A gap by homotopy, when a simple bound is too crude: two C–O σ bonds of dimethoxymethane with its O4–C5 bond stretched to 2.90 Å

Dimethoxymethane (C₃H₈O₂, SMILES COCOC, with its heavy atoms numbered from the left), with its O4–C5 bond stretched from 1.42 to 2.90 Å. Bond lengths in Å: C3–O4 1.38. We keep 4 electrons in 4 localized RHF/6-31G orbitals, and freeze the other 38. Filled in the mean field: 1 = σ(C3–O4), 2 = σ(O4–C5). Empty: 3 = σ*(O4–C5), 4 = σ*(C3–O4).
H = Σ h_pq E_pq + ½ Σ (pq|rs) (E_pq E_rs − δ_qr E_ps), where E_pq = a†_p↑ a_q↑ + a†_p↓ a_q↓. It is defined by these rounded integrals, in millihartree, with h_pq = h_qp and (pq|rs) = (qp|rs) = (rs|pq). Any others are small, and are set to zero.
h11 = −2685, h22 = −1822, h33 = −1215, h44 = −1465, h12 = −132, h13 = 48, h14 = 301, h23 = −479, h24 = 38, h34 = 2
(11|11) = 807, (11|22) = 494, (11|33) = 312, (11|44) = 702, (22|22) = 512, (22|33) = 392, (22|44) = 446, (33|33) = 480, (33|44) = 289, (44|44) = 669
(12|12) = 38, (13|13) = 17, (14|14) = 184, (23|23) = 166, (24|24) = 18, (34|34) = 9
(11|12) = 28, (11|13) = −30, (11|14) = −84, (11|23) = 186, (11|24) = −16, (11|34) = 10, (22|12) = 24, (22|13) = −2, (22|14) = −119, (22|23) = 127, (22|24) = −12, (22|34) = 4, (33|12) = 2, (33|13) = 12, (33|14) = −62, (33|23) = −49, (33|24) = −1, (33|34) = 5, (44|12) = 23, (44|13) = −25, (44|14) = −36, (44|23) = 162, (44|24) = −13, (44|34) = 7
(12|13) = 20, (12|14) = −7, (12|23) = 13, (12|24) = −20, (12|34) = −15, (13|14) = 6, (13|23) = −18, (13|24) = −12, (13|34) = −10, (14|23) = −69, (14|24) = 7, (14|34) = −9, (23|24) = −9, (23|34) = 4, (24|34) = 11

The aim is a proved window on the lowest singlet level, starting from an operator below H whose levels can be written down. The exact low levels and their states were computed first, by diagonalization. No proof relies on them, but they were used to pose the problem, and help to choose where to start, which bounds to try or keep and when to stop. A ket such as |2ud0⟩ is the normalized, spin-adapted configuration with those occupations n1, n2, …, where u and d are single electrons that raise and lower the running spin by ½ (Condon–Shortley phases, creators in orbital order). Numbers are shown rounded, so 0.00 need not be exactly zero, and bounds are rounded outwards. Any number whose inputs aren't all shown comes from unrounded values, and a list of the lowest or largest may stop within a tie.

Setting up
E₁ ≤ E₂ ≤ … are the levels of H on the 20 singlet configurations of 4 electrons.
Measure energies from ⟨2200|H|2200⟩ = 2h11 + 2h22 + (11|11) + (22|22) + 4(11|22) − 2(12|12) = −2·2685 − 2·1822 + 807 + 512 + 4·494 − 2·38 = −5795. The mean field of |2200⟩, F_pq = h_pq + Σ_r n_r [(pq|rr) − ½(pr|rq)], has F11 = −928, F22 = −360, F33 = 10, F44 = 629, F12 = −80 and F34 = 33, with the rest at most 1 in size.
The lowest diagonal energies:
  |2200⟩ at 0
  ⟨2ud0|H|2ud0⟩ = F33 − F22 − (22|33) + 2(23|23) = 10 + 360 − 392 + 2·166 = 310 (σ(O4–C5) → σ*(O4–C5))
  ⟨2020|H|2020⟩ = 2F33 − 2F22 + (22|22) + (33|33) − 4(22|33) + 2(23|23) = 2·10 + 2·360 + 512 + 480 − 4·392 + 2·166 = 496 (σ(O4–C5)² → σ*(O4–C5)²)
  ⟨2u0d|H|2u0d⟩ = F44 − F22 − (22|44) + 2(24|24) = 629 + 360 − 446 + 2·18 = 579 (σ(O4–C5) → σ*(C3–O4))
  |u2d0⟩ at 660, |20ud⟩ at 677

A trial state for E₁
Let ψ be the normalized lowest state in a trial space of selected configurations, with the mean μ (an upper bound), the residual r = (H − μ)ψ and the variance σ² = |r|². Select |2200⟩. Then μ = 0.0 and σ² = 79300. Adding a configuration f, with residual r and Δ = H_ff − μ, should lower μ by the second-order gain √(Δ²/4 + r²) − Δ/2 ≈ r²/Δ. Each addition cancels its share of σ², but brings new residuals.
Candidates to add:
  |2020⟩: r = 166, Δ = 496, gain 50, share 35%
  |uudd⟩ (σ(C3–O4) σ(O4–C5) → σ*(O4–C5) σ*(C3–O4)): r = −99, Δ = 1388.5, gain 7.0, share 12%
  |udud⟩: r = 81, Δ = 1097.5, gain 5.9, share 8%
  |0202⟩ (σ(C3–O4)² → σ*(C3–O4)²): r = 184, Δ = 2150, gain 16, share 43%
Add |2020⟩ and |0202⟩, the best two of these for μ. Then μ = −64.46 and σ² = 21600. If the first level is E and the second is at least β > μ, then ⟨(H − E)(H − β)⟩ ≥ 0 gives Temple's bound E ≥ μ − σ²/(β − μ), whose last term is the loss.

Dropping every square
For any occupations ν, put ρ_pp = n_p − ν_p and, for p < q, ρ_pq = E_pq + E_qp. With a and b running over these pairs, H = c + Σ u_a ρ_a + W, where W = ½ Σ (a|b) ρ_a ρ_b and u_pq = h_pq + Σ_r [ν_r (pq|rr) − ½(pr|rq)]. Any part of W with a positive definite matrix is a sum of squares and can be dropped, as in Onsager's argument.
Take ν from |2200⟩, so that u_pq = F_pq + ½ Σ_r (ν_r − 1)(pr|rq):
  u11 = −928 + ½(807 + 38 − 17 − 184) = −606
  u22 = −360 + ½(38 + 512 − 166 − 18) = −177
  u33 = 10 + ½(17 + 166 − 480 − 9) = −143
  u44 = 629 + ½(184 + 18 − 9 − 669) = 391
  u12 = −80 + ½(28 + 24 + 18 − 7) = −48.5
  u14 = −1 + ½(−84 − 20 + 10 + 36) = −30
  u23 = 0 + ½(20 + 127 + 49 − 11) = 92.5
  u13 = −9, u24 = −4, u34 = 25.5
There W has the mean ½ Σ (pq|pq)⟨ρ_pq²⟩ = 17 + 184 + 166 + 18 = 385, so c = −385. The rounded matrix (a|b) is positive definite, by an exact check, once 0.5 is added to each (pq|pq) with p < q. As ρ_pq² ≤ 4, this shows that W ≥ −½·0.5·4·6 = −6. That leaves the one-electron operator 1175 + Σ u_pq E_pq. Rotating the orbitals to diagonalize u turns its diagonal into −612.3, −251.8, −64.0 and 393.1. The lowest fillings in this sector:
  2200, one singlet: 1175 − 2·612.3 − 2·251.8 = −553.2
  2110, one singlet: −553.2 + 251.76 − 64.05 = −365.5
  2020, one singlet: −553.2 + 2·251.76 − 2·64.05 = −177.8
  1210, one singlet: −553.2 + 612.3 − 64.0 = −4.9
  2101, one singlet: −553.2 + 251.8 + 393.1 = 91.7
  1120, one singlet: −553.2 + 612.3 + 251.8 − 2·64.05 = 182.8
  2011, one singlet: −553.2 + 2·251.76 − 64.0 + 393.1 = 279.4
So E₁ ≥ −554, E₂ ≥ −366, E₅ ≥ 91 and E₆ ≥ 182. With β = −366, which isn't above μ, there's no bound yet.

Putting the squares back gradually
Call that one-electron operator B. As V = H − B ≥ 0, every level of H(s) = B + sV rises with s. So start from a level of B that is high enough, and raise s, so that the level below rises towards it. A lower bound on that level there holds for all larger s, which leaves one level fewer to follow (Goerisch's and Plum's homotopy).
The eigenvalues θ₁ ≤ θ₂ ≤ … of H in a trial space of selected configurations (Ritz values) bound the levels from above. Their unit vectors φ_k, with the largest coefficient positive, have residuals r_k = (H − θ_k)φ_k outside that space. Lehmann's bound is Temple's for m states at once. If level m + 1 is at least β > θ_m, then levels 1 to m are at least the eigenvalues, in order, of the matrix L_kl = θ_k δ_kl − r_k·r_l/√((β − θ_k)(β − θ_l)). For every s, select the 19 configurations with at most three electrons moved from |2200⟩. Each bound is L's top eigenvalue. At each stage, scan all the remaining s up to 1, in steps of 0.02, and take the one with the highest bound plus 15s, which favours long steps. The rows show that s, up to two others near it and the one nearest the estimate. The homotopy was run from each of B's levels 3 to 8, in each of two trial spaces. The run below was picked, among those of at most four stages that raise s at least twice, for a wide gap at a low cost. A run with more stages reached β = 64 (computed).
At s = 0, θ₅ = 92 belongs to 0.75|2u0d⟩ − 0.64|20ud⟩ + …, in which ⟨V⟩ = 477. So it should reach β = 182 near s = 90/477 = 0.19. From the scan:
  s = 0.1: θ₅ = 138.9, L55 = 138.9 − 1.06/43.1 = 138.9, level 5 ≥ 138
  s = 0.18: θ₅ = 177.7, L55 = 177.68 − 1.00/4.32 = 177.4, level 5 ≥ 177
  s = 0.2: θ₅ = 190.9, too far
Take s = 0.18, so E₅ ≥ 177. There θ₄ = 172.3 leaves no room for another step, but the same matrix gives E₄ ≥ 171.
At s = 0.18, θ₃ = −112 belongs to 0.64|2020⟩ + 0.63|2ud0⟩ + …, in which ⟨V⟩ = 378. So it should reach β = 171 near s = 0.18 + 283/378 = 0.93. From the scan:
  s = 0.42: θ₃ = 17.3, L33 = 17.3 − 4590/153.7 = −12.6, level 3 ≥ −13
  s = 0.5: θ₃ = 93.5, L33 = 93.5 − 5550/77.5 = 21.9, the other entries lift the top eigenvalue to 25.5, level 3 ≥ 25
  s = 0.54: θ₃ = 134.2, L33 = 134.16 − 5890/36.84 = −25.7, the other entries lift the top eigenvalue to 8.9, level 3 ≥ 8
  s = 0.92: θ₃ = 470.7, too far
Take s = 0.5, so E₃ ≥ 25.
At s = 0.5, θ₂ = −23 belongs to 0.88|2ud0⟩ + 0.40|2200⟩ + …, in which ⟨V⟩ = 399. So it should reach β = 25 near s = 0.5 + 48/399 = 0.62. From the scan:
  s = 0.5: θ₂ = −23.2, L22 = −23.2 − 415/48.2 = −31.8, level 2 ≥ −32
  s = 0.52: θ₂ = −15.4, L22 = −15.37 − 592/40.4 = −30.0, the other entries lift the top eigenvalue to −29.7, level 2 ≥ −30
  s = 0.62: θ₂ = 21.1, L22 = 21.077 − 1636.3/3.923 = −396.0, the other entries lift the top eigenvalue to −202.5, level 2 ≥ −203
Take s = 0.52, so E₂ ≥ −30.

Closing the window on E₁
With β = −30, E₁ ≥ −64.46 − 21600/34.5 = −691. From here, aim for a window of at most 5 on E₁.

Improving the trial state for E₁
The largest |r| are 70 on |2ud0⟩, 65 on |0022⟩ and 63 on |udud⟩. Totals above each cut:
  above 50: five configurations, gain 22, share 89%
  above 20: seven configurations, gain 24, share 98%
  above 5: 12 configurations, gain 24, share 99.7%
This step's goal is to bring the window on E₁ below 4.6. Of the cuts on |r| that were tried (50, 30, 20 and 10), take the highest that meets the goal. Add all above 10, and then any whose new residuals are above it, which takes the trial space from three to 15 configurations. Then μ = −94.29 and σ² = 192. So E₁ ≥ −94.292 − 192.1/64.29 = −97.29.

Result
So E₁ lies in [−97.29, −94.29], a window of 3. Diagonalization gives E₁ = −94.436 and E₂ = 144 (computed).

A second case: two C–O σ bonds of dimethoxymethane with its O4–C5 bond stretched to 2.40 Å

Dimethoxymethane (C₃H₈O₂, SMILES COCOC, with its heavy atoms numbered from the left), with its O4–C5 bond stretched from 1.42 to 2.40 Å. Bond lengths in Å: C3–O4 1.38. We keep 4 electrons in 4 localized RHF/6-31G orbitals, and freeze the other 38. Filled in the mean field: 1 = σ(C3–O4), 2 = σ(O4–C5). Empty: 3 = σ*(O4–C5), 4 = σ*(C3–O4).
Now H has these integrals:
h11 = −2705, h22 = −1956, h33 = −1339, h44 = −1484, h12 = −192, h13 = 52, h14 = 305, h23 = −450, h24 = 51, h34 = 8
(11|11) = 804, (11|22) = 501, (11|33) = 352, (11|44) = 700, (22|22) = 554, (22|33) = 447, (22|44) = 452, (33|33) = 512, (33|44) = 323, (44|44) = 670
(12|12) = 37, (13|13) = 21, (14|14) = 183, (23|23) = 164, (24|24) = 19, (34|34) = 11
(11|12) = 39, (11|13) = −37, (11|14) = −84, (11|23) = 175, (11|24) = −23, (11|34) = 13, (22|12) = 33, (22|13) = 2, (22|14) = −121, (22|23) = 118, (22|24) = −15, (22|34) = 5, (33|12) = 3, (33|13) = 16, (33|14) = −74, (33|23) = −32, (33|24) = −2, (33|34) = 7, (44|12) = 30, (44|13) = −31, (44|14) = −33, (44|23) = 153, (44|24) = −18, (44|34) = 10
(12|13) = 19, (12|14) = −9, (12|23) = 19, (12|24) = −20, (12|34) = −15, (13|14) = 8, (13|23) = −23, (13|24) = −12, (13|34) = −12, (14|23) = −69, (14|24) = 8, (14|34) = −13, (23|24) = −12, (23|34) = 6, (24|34) = 11

The aim is a proved window on the lowest singlet level, starting from an operator below H whose levels can be written down. Again the exact levels and states were used to pose the problem, and help to choose where to start, which bounds to try or keep and when to stop.

Setting up
E₁ ≤ E₂ ≤ … are the levels of H on the 20 singlet configurations of 4 electrons.
Measure energies from ⟨2200|H|2200⟩ = 2h11 + 2h22 + (11|11) + (22|22) + 4(11|22) − 2(12|12) = −2·2705 − 2·1956 + 804 + 554 + 4·501 − 2·37 = −6034. The mean field of |2200⟩ has F11 = −936, F22 = −437, F33 = 74, F44 = 618, F12 = −120 and F34 = 48, with the rest at most 1 in size.
The lowest diagonal energies:
  |2200⟩ at 0
  ⟨2ud0|H|2ud0⟩ = F33 − F22 − (22|33) + 2(23|23) = 74 + 437 − 447 + 2·164 = 392 (σ(O4–C5) → σ*(O4–C5))
  ⟨2020|H|2020⟩ = 2F33 − 2F22 + (22|22) + (33|33) − 4(22|33) + 2(23|23) = 2·74 + 2·437 + 554 + 512 − 4·447 + 2·164 = 628 (σ(O4–C5)² → σ*(O4–C5)²)
  |2u0d⟩ at 641

A trial state for E₁
Select |2200⟩. Then μ = 0.0 and σ² = 79100.
Candidates to add:
  |2020⟩: r = 164, Δ = 628, gain 40, share 34%
  |uudd⟩ (σ(C3–O4) σ(O4–C5) → σ*(O4–C5) σ*(C3–O4)): r = −99, Δ = 1470.5, gain 6.6, share 12%
  |udud⟩: r = 81, Δ = 1179.5, gain 5.5, share 8%
  |0202⟩ (σ(C3–O4)² → σ*(C3–O4)²): r = 183, Δ = 2148, gain 15, share 42%
Add |2020⟩, |udud⟩ and |0202⟩, the best three of these for μ. Then μ = −58.17 and σ² = 15100. Choosing by gain gives μ = −56.9, σ² = 16400.

Dropping every square
Take ν from |2200⟩, so that u_pq = F_pq + ½ Σ_r (ν_r − 1)(pr|rq):
  u11 = −936 + ½(804 + 37 − 21 − 183) = −617.5
  u22 = −437 + ½(37 + 554 − 164 − 19) = −233
  u33 = 74 + ½(21 + 164 − 512 − 11) = −95
  u44 = 618 + ½(183 + 19 − 11 − 670) = 378.5
  u12 = −120 + ½(39 + 33 + 23 − 8) = −76.5
  u14 = −1 + ½(−84 − 20 + 12 + 33) = −30.5
  u23 = −1 + ½(19 + 118 + 32 − 11) = 78
  u13 = −10.5, u24 = −7, u34 = 37.5
There W has the mean ½ Σ (pq|pq)⟨ρ_pq²⟩ = 21 + 183 + 164 + 19 = 387, so c = −387. The matrix (a|b) is positive definite, by an exact check, so W ≥ 0. That leaves the one-electron operator 1314 + Σ u_pq E_pq. Rotating the orbitals to diagonalize u turns its diagonal into −633.2, −257.0, −59.2 and 382.4. The lowest fillings in this sector:
  2200, one singlet: 1314 − 2·633.2 − 2·257.0 = −466.4
  2110, one singlet: −466.4 + 257.0 − 59.2 = −268.6
  2020, one singlet: −466.4 + 2·257.0 − 2·59.2 = −70.8
  1210, one singlet: −466.42 + 633.19 − 59.22 = 107.55
  2101, one singlet: −466.4 + 257.0 + 382.4 = 173.0
  1120, one singlet: −466.42 + 633.19 + 257.02 − 2·59.22 = 305.35
  2011, one singlet: −466.4 + 2·257.0 − 59.2 + 382.4 = 370.8
So E₁ ≥ −467, E₂ ≥ −269, E₅ ≥ 173 and E₆ ≥ 305. With β = −269, which isn't above μ, there's no bound yet.

Putting the squares back gradually
For every s, select the 19 configurations with at most three electrons moved from |2200⟩. The homotopy was run from each of B's levels 3 to 8, in each of two trial spaces. The run below was picked, among those of at most four stages that raise s at least twice, for a wide gap at a low cost. A run with more stages reached β = 86 (computed).
At s = 0, θ₅ = 173 belongs to 0.88|2u0d⟩ − 0.42|20ud⟩ + …, in which ⟨V⟩ = 450. So it should reach β = 305 near s = 132/450 = 0.29. From the scan:
  s = 0.14: θ₅ = 235.3, L55 = 235.35 − 3.74/69.65 = 235.3, level 5 ≥ 235
  s = 0.22: θ₅ = 273.5, L55 = 273.5 − 3.11/31.5 = 273.4, level 5 ≥ 273
  s = 0.26: θ₅ = 295.5, L55 = 295.5 − 3.55/9.50 = 295.1, level 5 ≥ 295
  s = 0.3: θ₅ = 316.7, too far
Take s = 0.26, so E₅ ≥ 295.
At s = 0.26, θ₄ = 286 belongs to 0.81|2u0d⟩ + 0.38|u2d0⟩ + …, in which ⟨V⟩ = 435. So it should reach β = 295 near s = 0.26 + 9/435 = 0.28. From the scan:
  s = 0.26: θ₄ = 285.7, L44 = 285.7 − 13.6/9.30 = 284.2, level 4 ≥ 284
  s = 0.28: θ₄ = 294.3, L44 = 294.339 − 15.7/0.661 = 270.6, the other entries lift the top eigenvalue to 271.6, level 4 ≥ 271
  s = 0.3: θ₄ = 302.9, too far
Take s = 0.26, so E₄ ≥ 284.
At s = 0.26, θ₃ = 53 belongs to 0.90|2020⟩ + 0.26|ud20⟩ + …, in which ⟨V⟩ = 578. So it should reach β = 284 near s = 0.26 + 231/578 = 0.66. From the scan:
  s = 0.4: θ₃ = 146.1, L33 = 146.06 − 4240/138 = 115.3, level 3 ≥ 115
  s = 0.48: θ₃ = 208.9, L33 = 208.9 − 5540/75.1 = 135.1, level 3 ≥ 135
  s = 0.5: θ₃ = 225.4, L33 = 225.4 − 5830/58.6 = 125.9, the other entries lift the top eigenvalue to 127.7, level 3 ≥ 127
  s = 0.66: θ₃ = 362.2, too far
Take s = 0.48, so E₃ ≥ 135.
At s = 0.48, θ₂ = 39 belongs to 0.93|2ud0⟩ + 0.25|2200⟩ + …, in which ⟨V⟩ = 469. So it should reach β = 135 near s = 0.48 + 96/469 = 0.685. From the scan:
  s = 0.48: θ₂ = 38.7, L22 = 38.73 − 190/96.3 = 36.8, level 2 ≥ 36
  s = 0.52: θ₂ = 57.0, L22 = 57.0 − 411/78.0 = 51.7, level 2 ≥ 51
  s = 0.6: θ₂ = 90.9, L22 = 90.9 − 1075/44.1 = 66.5, level 2 ≥ 66
  s = 0.68: θ₂ = 122.5, L22 = 122.51 − 1993/12.49 = −37.1, the other entries lift the top eigenvalue to −31.2, level 2 ≥ −32
Take s = 0.6, so E₂ ≥ 66.

Closing the window on E₁
With β = 66, E₁ ≥ −58.17 − 15100/124 = −180. From here, aim for a window of at most 2 on E₁.

Improving the trial state for E₁
The largest |r| are 69 on |ud20⟩, 59 on |0022⟩ and 49 on |2ud0⟩. Totals above each cut:
  above 50: two configurations, gain 5.1, share 55%
  above 30: five configurations, gain 12, share 92%
  above 10: nine configurations, gain 13, share 98%
  above 5: 15 configurations, gain 13, share 99.98%
This step's goal is to bring the window on E₁ below 1.8. Of the cuts on |r| that were tried (50, 30, 20 and 10), take the highest that meets the goal. Add all above 10, and then any whose new residuals are above it, which takes the trial space from four to 17 configurations. Then μ = −73.70 and σ² = 98.2. So E₁ ≥ −73.70 − 98.2/140 = −74.41.

Result
So E₁ lies in [−74.41, −73.7], a window of 0.71. Diagonalization gives E₁ = −73.838 and E₂ = 235 (computed).